Moment hierarchy for the spin-1/2 Heisenberg model on the bilayer Cairo pentagonal lattice, J = (1, 1, 1, 1)

Spins 1/2 sit on the infinite bilayer Cairo pentagonal lattice. Its 2D cell has twelve sites (A1 to A4, B1 to B8), and B7(0,−1) is B7 shifted by (0,−1) cells. Each cell's 26 bonds form four symmetry classes:
class 1, J₁ = 1: A1–B1, A1–B2, A1–B3, A1–B7(0,−1), A2–B4, A2–B5(0,1), A2–B6, A2–B8(1,0), A3–B1(1,0), A3–B2, A3–B3(1,1), A3–B7, A4–B4, A4–B5(−1,0), A4–B6(0,−1), A4–B8 (in a layer, making separate nets)
class 2, J₂ = 1: B1–B7, B2–B3(1,0), B4–B5, B6–B8 (in a layer, making dimers)
class 3, J₃ = 1: A1–A4, A2–A3 (rungs, making dimers)
class 4, J₄ = 1: B1–B8, B2–B4, B3–B5(−1,0), B6–B7 (rungs, making dimers)
H = Σ J Sᵢ·Sⱼ counts each bond once, with ħ = 1. Bound the ground-state energy per site, e.

Bounds and proved ranges are rounded outwards (lower ends down, upper ends up), and a tiny safety margin can shift even round values. Gaps and percentages come from the printed numbers.

Let c₁, c₂, c₃, c₄ be the means of ⟨S·S⟩ over each class. Then e = (4/3)c₁ + (1/3)c₂ + (1/6)c₃ + (1/3)c₄. Squares give a first bound. Their four-spin terms cancel by S×S = iS, and an unbonded pair is given its extreme S·S.
Let S be A1's spin, and L₁ the sum over B1, B2, B3, B7(0,−1) and L₃ the spin of A4. For U = −3.4 S − 0.5 L₁ − 0.4 L₃ + iS×(L₁ + 0.9 L₃) and V = 1.7 + S·(L₁ + 0.9 L₃),
  0 ≤ U†·U + V² = 11.56 + 11.6 S·L₁ + 10.37 S·L₃ + L₁² + 1.75 L₁·L₃ + 0.7675 L₃².
On average S·L₁ = 4c₁, S·L₃ = c₃, L₁² ≤ 6, L₁·L₃ ≤ 1 and L₃² = 0.75, so 46.4 c₁ + 10.37 c₃ ≥ −19.885625.
Let S be B1's spin, and L₁ the sum over A1, A3(−1,0), L₂ the spin of B7 and L₄ the spin of B8. For U = −2.8 S − 0.4 L₁ − 0.5 L₂ − 0.5 L₄ + iS×(0.9 L₁ + L₂ + L₄) and V = 1.4 + S·(0.9 L₁ + L₂ + L₄),
  0 ≤ U†·U + V² = 7.84 + 8.27 S·L₁ + 9.2 S·L₂ + 9.2 S·L₄ + 0.7675 L₁² + 1.75 L₁·L₂ + 1.75 L₁·L₄ + L₂² + 2L₂·L₄ + L₄².
On average S·L₁ = 2c₁, S·L₂ = c₂, S·L₄ = c₄, L₁² ≤ 2, L₁·L₂ ≤ 0.5, L₁·L₄ ≤ 0.5, L₂² = 0.75, L₂·L₄ ≤ 0.25 and L₄² = 0.75, so 16.54 c₁ + 9.2 c₂ + 9.2 c₄ ≥ −13.125.
Multiplying by 0.01582 and 0.03623 and adding gives e ≥ −0.79011 + R, with the remainder R = 0.00005 c₁ + 0.00002 c₂ + 0.00262 c₃ + 0.00002 c₄ (rounded away from zero). Since c₁ ≥ −3/4, c₂ ≥ −3/4, c₃ ≥ −3/4 and c₄ ≥ −3/4, R ≥ −0.00204. So e ≥ −0.7922.

Any state bounds e from above. These repeat a unit along the given cell vectors, perhaps with commuting or disjoint gates on top, so that interval arithmetic can evaluate them on the infinite lattice.
optimized unit | repeated by | e ≤
24 unentangled spins | (1,1) (1,−1) | −0.4440
24 spins with 52 commuting gates exp(−iθSᶻSᶻ), one a bond, in local axes | (1,1) (1,−1) | −0.5816
one 16-site and one 8-site cluster | (1,1) (1,−1) | −0.5762
one 16-site and one 8-site cluster joined by three 4-site and four 3-site gates | (1,1) (1,−1) | −0.6102

The matrix ⟨P†Q⟩ over any list of operators is positive semidefinite in every state. A ground state averaged over symmetries keeps its energy, so entries can be equated under translations and 16 point operations, and many vanish or coincide by spin symmetries and time reversal. Optimizing over the remaining entries, or moments, is a semidefinite program, whose dual certificate is verified in interval arithmetic. Lists are centred on A1 and B1, with 1 included, and reach is the sum of an operator's sites' distances from the centre, in bonds. For example, with A1, B1, A4 as sites 0 to 2, the matrix's real part, summed over components, includes
P \ Q | S₀ | S₁ | S₂ | iS₀×S₁ | iS₀×S₂
S₀ | 3/4 | c₁ | c₃ | −c₁ | −c₃
S₁ | c₁ | 3/4 | ⟨S₁·S₂⟩ | c₁ | 0
S₂ | c₃ | ⟨S₁·S₂⟩ | 3/4 | 0 | c₃
iS₀×S₁ | −c₁ | c₁ | 0 | 3/8 − (1/2)c₁ | (1/2)⟨S₁·S₂⟩
iS₀×S₂ | −c₃ | 0 | c₃ | (1/2)⟨S₁·S₂⟩ | 3/8 − (1/2)c₃

rung | operators added (how many at each centre) | moments | e ≥ | relative gap to −0.6102 | uncertified c₁, c₂, c₃, c₄ | seconds
1 | Sᵢ to reach 1 (6+5) | 10 | −1.6251 | 166% | −0.75, −0.75, −0.75, −0.75 | <0.1
2 | Sᵢ to reach 3 (38+36) | 70 | −1.3322 | 118% | −0.53, −0.75, −0.75, −0.75 | <0.1
3 | Sᵢ·Sⱼ on bonds to reach 3 (21+18) | 129 | −0.9249 | 52% | −0.36, −0.53, −0.56, −0.53 | <0.1
4 | Sᵢ×Sⱼ on bonds to reach 5 (53+49) | 489 | −0.6930 | 14% | −0.29, −0.34, −0.35, −0.40 | 0.3
5 | rank-2 SᵢSⱼ on bonds to reach 3 (21+18) | 489 | −0.6930 | 14% | −0.29, −0.34, −0.35, −0.40 | 0.3
6 | products of spins two steps apart to reach 2 (66+51) | 1255 | −0.6866 | 13% | −0.29, −0.34, −0.34, −0.40 | 2
7 | three-spin products to reach 2 (40+24) | 1393 | −0.6811 | 12% | −0.28, −0.34, −0.36, −0.41 | 2
8 | Sᵢ to reach 4 (66+63); Sᵢ·Sⱼ on bonds to reach 6 (61+57); Sᵢ×Sⱼ on bonds to reach 8 (113+108); rank-2 SᵢSⱼ on bonds to reach 6 (61+57); products of spins two steps apart to reach 3 (90+69); three-spin products to reach 4 (120+92) | 4387 | −0.6712 | 10% | −0.27, −0.33, −0.38, −0.42 | 40
Rank 2 is the symmetric traceless part of the tensor product, and pairs two steps apart get all three products. Three-spin products live on connected triples, as Sᵢ(Sⱼ·Sₖ) and Sᵢ·(Sⱼ×Sₖ). The levels of a two-arm star require c₂ + c₄ ≥ −1, but rungs 1, 2 and 3 have −1.50, −1.50 and −1.06. Rung 4 has −0.74.

Starting from rung 7's −0.6811, each group of operators is either dropped or extended by one shell, and the extensions' gains were used to choose rung 8:
operators | e ≥ if dropped | next reach (how many) | moments | e ≥ if extended
Sᵢ | −0.7061 | 4 (66+63) | 1899 | −0.6803
Sᵢ·Sⱼ on bonds | −0.6815 | 4 (25+21) | 1425 | −0.6811
Sᵢ×Sⱼ on bonds | −0.7035 | 6 (61+57) | 1531 | −0.6809
rank-2 SᵢSⱼ on bonds | −0.6812 | 4 (25+21) | 1425 | −0.6811
products of spins two steps apart | −0.6854 | 3 (90+69) | 1607 | −0.6804
three-spin products | −0.6866 | 3 (104+80) | 1680 | −0.6771
Dropping Sᵢ costs most, 0.025 or 35% of that rung's gap. Of the extensions that were run, that of three-spin products gains most, 0.004 or 5.6% of that rung's gap. Adding Sᵢ·Sⱼ on bonds gained 0.4073 at first, but only 0.0004 of that is lost by dropping them now.

Rung 8 raises the −0.7922 worked out above to −0.6712, with a separate certificate that isn't printed. So −0.6712 ≤ e ≤ −0.6102, which is 0.1662 to 0.2272 below the unentangled state's −0.4440. Diagonalizing 12 sites with periods (1,0) (0,1) gives an uncertified −0.6072, which the upper bound rules out for the infinite lattice. Minimizing and maximizing a mean under rung 7 and e ≤ −0.6102 bounds it too.
symmetry-averaged mean | rung 8, uncertified | best trial state | proved range
c₁ | −0.270 | −0.217 | −0.349 to −0.142
c₂ | −0.326 | −0.337 | −0.607 to 0.108
c₃ | −0.377 | −0.407 | not run
c₄ | −0.419 | −0.421 | −0.644 to −0.075
S·S on A1–B4 (2 steps) | 0.168 | not run | 0.017 to 0.225
S·S on A1–B7 (2 steps) | 0.091 | not run | −0.174 to 0.191
S·S on A1–B5 (3 steps) | −0.087 | not run | −0.277 to 0.195
S·S on A1–A2 (3 steps) | −0.045 | not run | not run
S·S on A1–B4(0,−1) (4 steps) | −0.017 | not run | not run

At other values of J₃, rung 7 and a state with commuting gates, its repeating unit and angles chosen afresh for each row, give these bounds, beside the rung's uncertified means:
J₃ | e ≥ | e ≤ | relative gap | c₁ | c₂ | c₃ | c₄ | S·S on A1–B4
0.25 | −0.6432 | −0.5475 | 17% | −0.30 | −0.32 | −0.24 | −0.37 | 0.16
0.5 | −0.6540 | −0.5573 | 17% | −0.30 | −0.32 | −0.28 | −0.39 | 0.17
0.75 | −0.6668 | −0.5687 | 17% | −0.29 | −0.33 | −0.33 | −0.40 | 0.17
1.25 | −0.6970 | −0.5960 | 17% | −0.27 | −0.35 | −0.40 | −0.42 | 0.17
1.5 | −0.7142 | −0.6120 | 17% | −0.26 | −0.35 | −0.43 | −0.43 | 0.17
2 | −0.7523 | −0.6483 | 16% | −0.24 | −0.37 | −0.48 | −0.45 | 0.17